Where are the electrons of La²⁰⁺?

La²⁰⁺ (rubidium-like lanthanum) has 37 electrons and a fixed nucleus, with H = Σᵢ(−½∇ᵢ² − 57/rᵢ) + W (continuum, nonrelativistic, atomic units), where W sums 1/rᵢⱼ over 666 pairs. Let n count the electrons within R of the nucleus. Bound ⟨n⟩ in an exact ground state, of energy E, for R = 0.036, 0.13, 0.44 and 0.9 bohr.

Bounds are rounded outwards (lower ones down, upper ones up). The gap and percentages come from the printed numbers.

The Hartree–Fock determinant [Kr] 4d ²D gives E ≤ −8057. So for any number t, a lower bound L on H + tn gives, in the ground state, t⟨n⟩ ≥ L − E ≥ L + 8057. Smearing the 37 electrons to Gaussians of width s lowers their repulsion, and their difference from a screening charge (charges q shaped like exp(−r²/a²)) has a positive Coulomb energy. Dropping that square gives Onsager's inequality W ≥ Σᵢu(rᵢ) − D, with u(r) = maxₛ[Σq erf(r/√(a² + s²))/r − 1/(√(2π)s)] and D = ΣΣqq′/√(π(a² + a′²)). That leaves independent electrons, whose lowest levels we add up. At t = 0, (q, a) = (1.7, 0.026), (6.1, 0.075), (16.9, 0.21), (12.1, 0.52) gives D ≤ 2334.01 (the unrounded sum of self-energies near 44.3, 198, 543, 112 and cross terms near 147, 153, 44.6, 522, 159, 411). At a few radii, with one term for each Gaussian and the smeared electron's self-energy last, adding the terms as rounded:

r | best s | u(r) | screened charge 57 − ru
0.02 | 0.019 | 53 + 87 + 90 + 26 − 21 = 235 | 52.3
0.05 | 0.028 | 31.8 + 76.0 + 88.4 + 26.1 − 14.2 = 208.1 | 46.6
0.1 | 0.044 | 16.9 + 54.7 + 82.8 + 25.8 − 9.1 = 171.1 | 39.9
0.2 | 0.073 | 8.5 + 30.3 + 67.3 + 24.8 − 5.5 = 125.4 | 31.9
0.5 | 0.18 | 3.40 + 12.20 + 33.44 + 19.39 − 2.22 = 66.21 | 23.9
1 | 0.40 | 1.70 + 6.10 + 16.87 + 11.72 − 1.00 = 35.39 | 21.6

Lower bounds on the filled levels of −½∇² − 57/r + u are 1s² −1395.66, 2s² −236.74, 2p⁶ −226.04, 3s² −66.97, 3p⁶ −62.21, 3d¹⁰ −53.21, 4s² −27.23, 4p⁶ −25.31, 4d −21.86, so E ≥ −5888.52 − 2334.01 ≥ −8223. That gap, 166 or 2.1% of the upper bound's size, gets divided by t, so t can't be small, while a large t distorts the atom.

The term tn is a barrier of radius R for t > 0, which bounds the count from below, and a well for t < 0, which bounds it from above. The screening is refitted each time. The table has the best t tried from a round series, and, if that gives information, a smaller and a larger one.

R | t | L | count
0.036 | 300 | −7648 | ≥ 1.3
0.036 | 700 | −6964 | ≥ 1.5
0.036 | 1500 | −5955 | ≥ 1.4
0.036 | −300 | −8856 | ≤ 2.7
0.036 | −700 | −9808 | ≤ 2.6
0.036 | −1500 | −12285 | ≤ 2.9
0.13 | 70 | −7560 | ≥ 7.1
0.13 | 150 | −6886 | ≥ 7.8
0.13 | 300 | −5987 | ≥ 6.9
0.13 | −70 | −8960 | ≤ 12.9
0.13 | −150 | −9921 | ≤ 12.5
0.13 | −300 | −12152 | ≤ 13.7
0.44 | 20 | −7672 | ≥ 19.2
0.44 | 50 | −6934 | ≥ 22.4
0.44 | 100 | −6176 | ≥ 18.8
0.44 | −20 | −8800 | ≤ 37.2 (no information)
0.44 | −50 | −9783 | ≤ 34.6
0.44 | −100 | −11566 | ≤ 35.1
0.9 | 20 | −7548 | ≥ 25.4
0.9 | 50 | −6691 | ≥ 27.3
0.9 | 100 | −5718 | ≥ 23.3
0.9 | −700 | −34100 | ≤ 37.3 (no information)

For the barrier of height 150 and radius 0.13, (q, a) = (1.8, 0.028), (4.3, 0.081), (18.1, 0.23), (12.6, 0.57) gives D ≤ 2007.03 and, per electron, the lower bounds 1s² −1276.22, 2s² −167.44, 2p⁶ −141.08, 3s² −57.12, 3p⁶ −51.88, 3d¹⁰ −50.97, 4s² −24.86, 4p⁶ −23.04, 4d −21.06, so H + tn ≥ −4878.04 − 2007.03 ≥ −6886. Hence ⟨n⟩ ≥ (−6886 + 8057)/150 ≥ 7.8. Keeping the screening of t = 0 would give only 7.6.

For the well of depth 150 and radius 0.13, (q, a) = (1.7, 0.025), (9, 0.081), (14.6, 0.18), (11.7, 0.5) gives D ≤ 2777.78 and, per electron, the lower bounds 1s² −1512.21, 2p⁶ −330.02, 2s² −328.28, 3d¹⁰ −70.89, 3s² −70.74, 3p⁶ −65.57, 4s² −27.96, 4p⁶ −26.11, 4d −25.29, so H + tn ≥ −7142.77 − 2777.78 ≥ −9921. Hence ⟨n⟩ ≤ (−9921 + 8057)/(−150) ≤ 12.5. Keeping the screening of t = 0 would give only 12.8.

Taking the best rows, and that the count lies between 0 and 37:

R | subshells with ⟨r⟩ < R | determinant's count | certified count | enclosed charge 57 − ⟨n⟩
0.036 | 1s | 2.0 | 1.5 to 2.6 | 54.4 to 55.5
0.13 | 1s 2s 2p | 9.8 | 7.8 to 12.5 | 44.5 to 49.2
0.44 | 1s 2s 2p 3s 3p 3d | 27.9 | 22.4 to 34.6 | 22.4 to 34.6
0.9 | 1s 2s 2p 3s 3p 3d 4s 4p 4d | 36.0 | 27.3 to 37.0 | 20.0 to 29.7

The intervals span 55%, 48%, 44% and 27% of the determinant's counts. On average at most 9.7 electrons lie beyond 0.9 bohr.